The ⁵I terms of g⁸ with Coulomb repulsion on a sphere: a test of Hund's first rule by pair counting

Eight electrons occupy the 18 states of one l = 4 shell, without spin–orbit coupling. With n_λ the number of pairs of orbital angular momentum λ,
H = 100 n₀ + 17 n₁ + 20 n₂ − 7 n₃ − n₄ − 17 n₅ − 6 n₆ − 18 n₇ + 20 n₈,
scaled and rounded from Coulomb repulsion on a sphere's surface, less its monopole part. Bound E, the lowest of the 23 ⁵I terms, and compare it with the term that Hund's rules pick.

Bounds are rounded outwards (lower ones down, upper ones up), the certificate's collected terms down, and the distance to Hund's term up. Gaps and percentages come from the printed numbers.

Hund's term ⁹G occurs once and contains the determinant with m = 4, 3, 2, 1, 0, −1, −2, −3 up. That has n₁ = 7/3, n₃ = 49/9, n₅ = 77/9 and n₇ = 35/3, so E(⁹G) ≈ −353.89.

Minimizing ⟨H⟩ over mean n_λ ≥ 0, under conditions that every state obeys, bounds E from below. Of the 28 pairs, spin 2 makes Y = n₁ + n₃ + n₅ + n₇ = S(S + 1)/2 + 3·8·6/8 = 21 triplets. L = 6 fixes X = 2 n₁ + 6 n₂ + 12 n₃ + 20 n₄ + 30 n₅ + 42 n₆ + 56 n₇ + 72 n₈ at 42 + 8·6·20 = 1002. So E ≥ −402.0, at n₅ = 18, n₆ = 7 and n₇ = 3. The squares of the charge and spin multipoles of rank k ≤ 8 can't be negative: G_k = 8 + 2 Σ R_k n_λ ≥ 0 and G′_k = 24 + 2 (Σ_(λ odd) − 3 Σ_(λ even)) R_k n_λ ≥ 0, with the 6j symbol R_k = 9(−1)^λ{4 4 λ; 4 4 k}. With v particles unpaired (the seniority), the quasi-spin Casimir gives n₀ = (8 − v)(12 − v)/36. The levels divide into 2 with v = 4, 8 with v = 6 and 13 with v = 8, so n₀ ≤ 8/9.

Each step imposes the violated condition that raises the bound most. Bounds come from the unrounded minima.
1. G₂ = 8 + (1540 n₀ + 1309 n₁ + 883 n₂ + 334 n₃ − 230 n₄ − 665 n₅ − 791 n₆ − 392 n₇ + 784 n₈)/770 is −16.3 there. Imposing G₂ ≥ 0 gives E ≥ −318.3, at n₃ ≈ 5.87, n₄ = 7, n₅ ≈ 2.14 and n₇ ≈ 12.99. In its place, G₆ (which was −4.5) would give −381.6, G′₅ (which was −5.4) would give −397.0 and G′₆ (which was −0.31) would give −400.6.
2. G₄ = 8 + (2002 n₀ + 1001 n₁ − 299 n₂ − 949 n₃ − 467 n₄ + 581 n₅ + 721 n₆ − 784 n₇ + 196 n₈)/1001 is −9.8 there. Imposing G₄ ≥ 0 gives E ≥ −283.6, at n₁ ≈ 1.34, n₃ ≈ 7.98, n₅ ≈ 1.71, n₆ = 7 and n₇ ≈ 9.97. In its place, G′₃ (which was −4.9) would give −316.0.
3. G′₄ = 24 − (6006 n₀ − 1001 n₁ − 897 n₂ + 949 n₃ − 1401 n₄ − 581 n₅ + 2163 n₆ + 784 n₇ + 588 n₈)/1001 is −4.17 there. Imposing G′₄ ≥ 0 gives E ≥ −282.9, at n₁ = 113/75, n₃ ≈ 7.08, n₄ ≈ 0.878, n₅ ≈ 2.15, n₆ ≈ 6.12 and n₇ ≈ 10.27. In its place, G₃ (which was −1.1) would give −283.2.
4. G₃ = 8 − (770 n₀ + 539 n₁ + 167 n₂ − 191 n₃ − 365 n₄ − 245 n₅ + 119 n₆ + 392 n₇ − 196 n₈)/385 is −0.74 there. Imposing G₃ ≥ 0 gives E ≥ −282.7, at n₁ ≈ 1.35, n₃ ≈ 7.26, n₄ ≈ 0.815, n₅ ≈ 2.37, n₆ ≈ 6.04, n₇ ≈ 10.01 and n₈ ≈ 0.142.
Now all 16 hold. For a certificate, subtract the conditions with rounded multipliers, collect terms, and give all 28 pairs the lowest coefficient:
H ≥ H − 13.13 G₂ − 4.116 G₄ − 0.1374 G′₄ − 0.3373 G₃ + 12.94 (Y − 21) − 0.02702 (X − 1002)
≥ −388.630 + 67.007 n₀ + 3.783 n₁ + 6.033 n₂ + 3.785 n₃ + 3.789 n₄ + 3.785 n₅ + 3.789 n₆ + 3.786 n₇ + 3.788 n₈
≥ −388.630 + 28·3.783 ≥ −282.8. The unrounded certificate, which isn't printed, proves the stronger −282.7.

The best ⁵I vector in 124 determinants, with n_λ ≈ 0.11, 1.66, 0.84, 3.90, 2.12, 6.09, 2.83, 9.34, 1.11, gives E ≤ −240.2. Its excess of 42.6 over −282.8 comes from the certificate's terms (multiplier times value in the unrounded state), led by 13.13·1.28 for G₂ (39%), 4.116·3.41 for G₄ (33%), 63.224·0.105 for n₀ (16%), 0.1374·14.5 for G′₄ (5%) and 2.25·0.843 for n₂ (4%). The linear program (3 ms) leaves a gap of 37% of 113.7, that vector's distance to ⁹G. For O cubic in the fermion operators, O†O + OO† ≥ 0 has no three-body part. These T1 and T2 conditions (0.1 s) raise the bound to −263.2 (gap 20%).
So 90.6 ≤ E − E(⁹G) ≤ 113.7, with the lower bound from the run with T1 and T2, whose own certificate isn't printed. The ⁵I terms obey Hund's first rule, as is proved from step 1 on.

Lower and upper bounds on the lowest term of each of these types, measured from ⁹G:
term | how many | linear program | + T1, T2 | at most
⁵D | 16 | 70.7 | 92.2 | 108.7
⁵F | 16 | 70.7 | 90.8 | 110.8
⁵G | 22 | 70.8 | 90.0 | 108.8
⁵H | 20 | 70.8 | 90.2 | 112.0
⁵I | 23 | 71.1 | 90.6 | 113.7
⁵K | 19 | 71.5 | 91.1 | 113.3
⁵L | 19 | 72.0 | 91.8 | 113.8
⁵M | 14 | 72.4 | 92.5 | 112.7
⁵N | 13 | 73.0 | 93.3 | 114.0